Two-sided bounds on the ionization energies of HPSe

HPSe lies in the yz plane, with z pointing from P to Se and H on the +y side. It has P–H = 1.45 Å, P–Se = 2.09 Å and ∠HPSe = 101°. Ĥ is the Coulomb Hamiltonian of 8 electrons (42 more are frozen) in 8 orbitals: 17a′² 18a′² 6a″² 19a′² of Hartree–Fock (RHF) in cc-pVDZ, and the span of their 4 most occupied MP2 natural virtuals. Its rounded integrals define a finite-basis problem, not the continuum one. Energies are in eV, with totals counted from E(RHF) = −2741.115 Eh. The Fock levels are 17a′ −14.01 (44% on P), 18a′ −11.65 (53% on P), 6a″ −10.34 (62% on Se), 19a′ −9.03 (80% on Se), 7a″ 0.59 (59% on P), 20a′ 6.88 (57% on P), 21a′ 9.38 and 22a′ 15.55. Percentages are uncertified weights of orbitals on atoms and, below, of vectors in excitations i → a of the RHF determinant (only the largest are listed).

ψ is the lowest of 924 ¹A′ states (in Cs). Bound the vertical ionization energies I₁ ≤ I₂ ≤ …, counted within each symmetry, to ²A′ and ²A″ states of HPSe⁺ in the same orbitals, with trial spaces of up to n + 1 holes and n particles (1h, 2h1p, …) and sharp floors under higher levels. Bounds are rounded outwards. Widths are taken from the printed bounds; other table entries, intermediate steps and diagnostics use unrounded values.

As exceptions, the intervals for I + ε and comparisons between bounds come from the printed numbers. In the tables, the Ritz value θ₁ is an upper bound, and so is rounded up.

A converged Temple bound fixes ψ's energy at −1.9667. Counted from there, Ritz values θ_j are upper bounds on I_j. Let W be the Gram matrix of their residuals, with W₁₁ = σ₁². Let β_m be level m + 1, rounded down after an untimed diagonalization and proved by a Cholesky factorization, so that I_(m+1) ≥ β_m. If θ_m < β_m, the eigenvalues of the m×m matrix θ_j δ_jk − W_jk/√((β_m − θ_j)(β_m − θ_k)) are lower bounds on I₁ to I_m (Lehmann; Temple for m = 1).

²A′ has 1204 states, beginning with 90% 19a′ hole, 73% 18a′ hole, 82% 6a″ 19a′ → 7a″ and 61% 17a′ hole, and β₁ = 11.23, β₂ = 12.49 and β₃ = 13.61. The bare 19a′ hole has θ = 9.033 + 1.967, and 26% of its variance is from 2h1p terms; its largest part is 12% 6a″² 19a′ → 7a″². At 3h2p, θ₁ = 8.867, θ₂ = 11.477, W₁₁ = 8.251, W₂₂ = 8.286 and |W₁₂| = 0.5759. Temple gives I₁ ≥ 8.867 − 8.251/(11.23 − 8.867) ≈ 5.37. For m = 2 the diagonal is 8.867 − 8.251/3.623 = 6.59 and 11.477 − 8.286/1.013 = 3.30, and the coupling 0.5759/√(3.623×1.013) = 0.301, so I₁ ≥ 3.26 and I₂ ≥ 6.61.
space | size | ms | θ₁ | σ₁ | I₁ ≥ (m = 1) | I₁ ≥ (m = 2) | I₁ ≥ (m = 3) | I₂ without β₁
1h | 3 | 6 | 11.00 | 7.83 | −256 | – | – | ≤ 13.63
2h1p | 39 | 6 | 10.05 | 6.04 | −20.85 | – | – | ≤ 12.57
3h2p | 215 | 8 | 8.87 | 2.87 | 5.37 | 3.26 | −15.74 | [7.10, 11.48]
4h3p | 602 | 32 | 8.72 | 1.55 | 7.75 | 8.05 | 8.21 | [10.25, 11.29]
5h4p | 989 | 120 | 8.670 | 0.555 | 8.548 | 8.588 | 8.606 | [11.12, 11.24]
6h5p | 1165 | 180 | 8.6644 | 0.176 | 8.6523 | 8.6562 | 8.6581 | [11.223, 11.236]
At 6h5p, m = 3 is 1.9 times as tight as Temple. At 3h2p, m = 3 is 7.0 times looser than Temple.

²A″ has 1148 states, beginning with 89% 6a″ hole, 73% 19a′² → 7a″, 85% 18a′ 19a′ → 7a″ and 69% 18a′ 19a′ → 7a″, and β₁ = 11.43, β₂ = 13.43 and β₃ = 14.37. The bare 6a″ hole has θ = 10.343 + 1.967, and 5.4% of its variance is from 2h1p terms; its largest part is 6.2% 17a′ 6a″ 19a′ → 20a′ 22a′. At 3h2p, Temple gives I₁ ≥ 10.872 − 1.814²/(11.43 − 10.872) ≈ 4.97.
space | size | ms | θ₁ | σ₁ | I₁ ≥ (m = 1) | I₁ ≥ (m = 2) | I₁ ≥ (m = 3)
1h | 1 | 2 | 12.31 | 6.43 | – | – | –
2h1p | 29 | 5 | 12.11 | 6.23 | – | −31.22 | –
3h2p | 197 | 7 | 10.88 | 1.81 | 4.97 | −1.47 | −40.36
4h3p | 574 | 28 | 10.84 | 1.44 | 7.33 | 9.98 | 10.22
5h4p | 951 | 100 | 10.793 | 0.265 | 10.682 | 10.764 | 10.772
6h5p | 1119 | 160 | 10.7918 | 0.150 | 10.7566 | 10.7832 | 10.7855
At 4h3p, m = 3 is 5.7 times as tight as Temple. At 3h2p, m = 3 is 8.7 times looser than Temple.

The best bounds, including those from β, compare with Koopmans' theorem (ε is the Fock level, as rounded) as follows, for the distinct tabulated levels enclosed to within 2 eV:
state | largest part | I | width/I | Koopmans' −ε | I + ε
1 ²A′ | 90% 19a′ hole | [8.6581, 8.6644] | 0.073% | 9.03 | [−0.3719, −0.3656]
1 ²A″ | 89% 6a″ hole | [10.7855, 10.7918] | 0.058% | 10.34 | [0.4455, 0.4518]
2 ²A′ | 73% 18a′ hole | [11.23, 11.236] | 0.053% | 11.65 | [−0.420, −0.414]